Orientation of tribromo(methyl)germane in 15 kV/cm

Treat tribromo(methyl)germane (SMILES [CH3][Ge]([Br])([Br])[Br]) as a rigid symmetric top with B = 0.7204 GHz. A static field of 15 kV/cm acts on its dipole of 2.4 D (B3LYP/def2-SVPD). The coupling is 0.5034 GHz per D·kV/cm. In units of B, rounded, with constants dropped and nuclear spin ignored,

H = J² − 25.2 cos θ,

where θ is the angle between axis and field. The angular momentum J has projection M = 1 on the field and K = −1 on the axis. Bound the lowest energy E in this sector, and its ⟨cos θ⟩. All claims are about this model, not about experiment.

Bounds, including derived ones and the tabulated min U and max U, are rounded outwards (lower ones down, upper ones up). Slacks come from the printed numbers.

Put c = cos θ and write the state's θ dependence as (1 − c)f(c). Then H takes f to −(1 − c²)f″ + (2 + 4c)f′ + (2 − 25.2c)f. Dropping the derivatives gives E ≥ −23.20, from c = 1. The field-free state f = 1 has ⟨c⟩ = −0.5 and ⟨c²⟩ = 0.4, so E ≤ 14.60.

For f = exp(∫W dc) the local energy is

U = 2 − 25.2c + (2 + 4c)W − (1 − c²)(W′ + W²),

and Barta's inequalities put E between its least and greatest values on [−1, 1]. The least is concave in W, so finding a good polynomial W is a convex problem.

W = 3.2 gives U = −1.84 − 12.4c + 10.24c², with minimum −5.594 at c = 0.61.

W = 3.8 − 0.78c gives U = −4.06 − 5.632c + 9.9316c² − 5.928c³ + 0.6084c⁴, with minima −5.099 at c = 0.46 and −5.080 at c = 1.

W = 4.0464 − 1.4107c + 0.418c² gives U ≈ −4.86985 − 1.25529c + 4.78299c² − 7.72917c³ + 5.19814c⁴ − 1.17935c⁵ + 0.17472c⁶, with minima −4.9863 at c = 0.26 and −4.9860 at c = 0.73.

In the table, Ritz's upper bound uses a polynomial f of one degree more than W. Degree 25 gives E ≤ −4.96758037, which is 19.6 below the field-free state's energy. Slack is the distance from min U up to that bound, relative to 19.6. The moments are those of the dual optimum, an uncertified distribution on the lowest points of U.

degree of W | min U | slack | max U | Ritz | ⟨c⟩ | ⟨c²⟩ | time
0 | −5.60 | 3.2% | 21 | 2.4 | 0.579 | 0.335 | 30 ms
1 | −5.10 | 0.68% | 19 | −2.8 | 0.574 | 0.374 | 50 ms
2 | −4.987 | 0.099% | 16 | −4.56 | 0.575 | 0.381 | 80 ms
3 | −4.9735 | 0.030% | 14 | −4.923 | 0.575 | 0.382 | 100 ms
5 | −4.96817 | 0.0030% | 11 | −4.967486 | 0.576 | 0.382 | 200 ms
7 | −4.967675 | 0.00048% | 8 | −4.96758034 | 0.576 | 0.383 | 300 ms
10 | −4.967592 | 5.9×10⁻⁵% | 4.3 | −4.96758037 | 0.576 | 0.383 | 500 ms

The state of degree 25 has ⟨c⟩ = 0.576 and ⟨c²⟩ = 0.383. Altogether −4.967592 ≤ E ≤ −4.96758037, or about −3.579 GHz for tribromo(methyl)germane. Barta's lower bound is closer than Ritz's upper one at degree 0, 1, 2 and 3. The constant W = 25.2/4 would make U flat, and the bound exact, if the cos²θ coupling were W² ≈ 39.7 in place of 0.

E is concave in the coupling x = 25.2 of cos θ, with slope −⟨cos θ⟩. Lower bounds on either side (each from its own W), with the Ritz bound at x (rounded up), therefore enclose the slope. W of degree 0 gives E ≥ −0.4 at x = 15.2 and E ≥ −11.8 at 35.2, so (−0.4 + 4.9)/10 ≤ ⟨cos θ⟩ ≤ (−4.9 + 11.8)/10, or 0.45 ≤ ⟨cos θ⟩ ≤ 0.69. W of degree 1 gives E ≥ −3.42 at x = 22.2 and E ≥ −6.86 at 28.2, so (−3.42 + 4.96)/3 ≤ ⟨cos θ⟩ ≤ (−4.96 + 6.86)/3, or 0.51 ≤ ⟨cos θ⟩ ≤ 0.64. W of degree 10 gives E ≥ −4.950323 at x = 25.17 and E ≥ −4.984869 at 25.23, so (−4.950323 + 4.96758)/0.03 ≤ ⟨cos θ⟩ ≤ (−4.96758 + 4.984869)/0.03, or 0.5752 ≤ ⟨cos θ⟩ ≤ 0.5763. The mean dipole of tribromo(methyl)germane along the field is between 1.3804 and 1.3832 D.

Gaps and ratios use the printed bounds unless stated. Intermediate decimals and uncertified values are each rounded from full precision. The final lower bound is the table's at degree 10.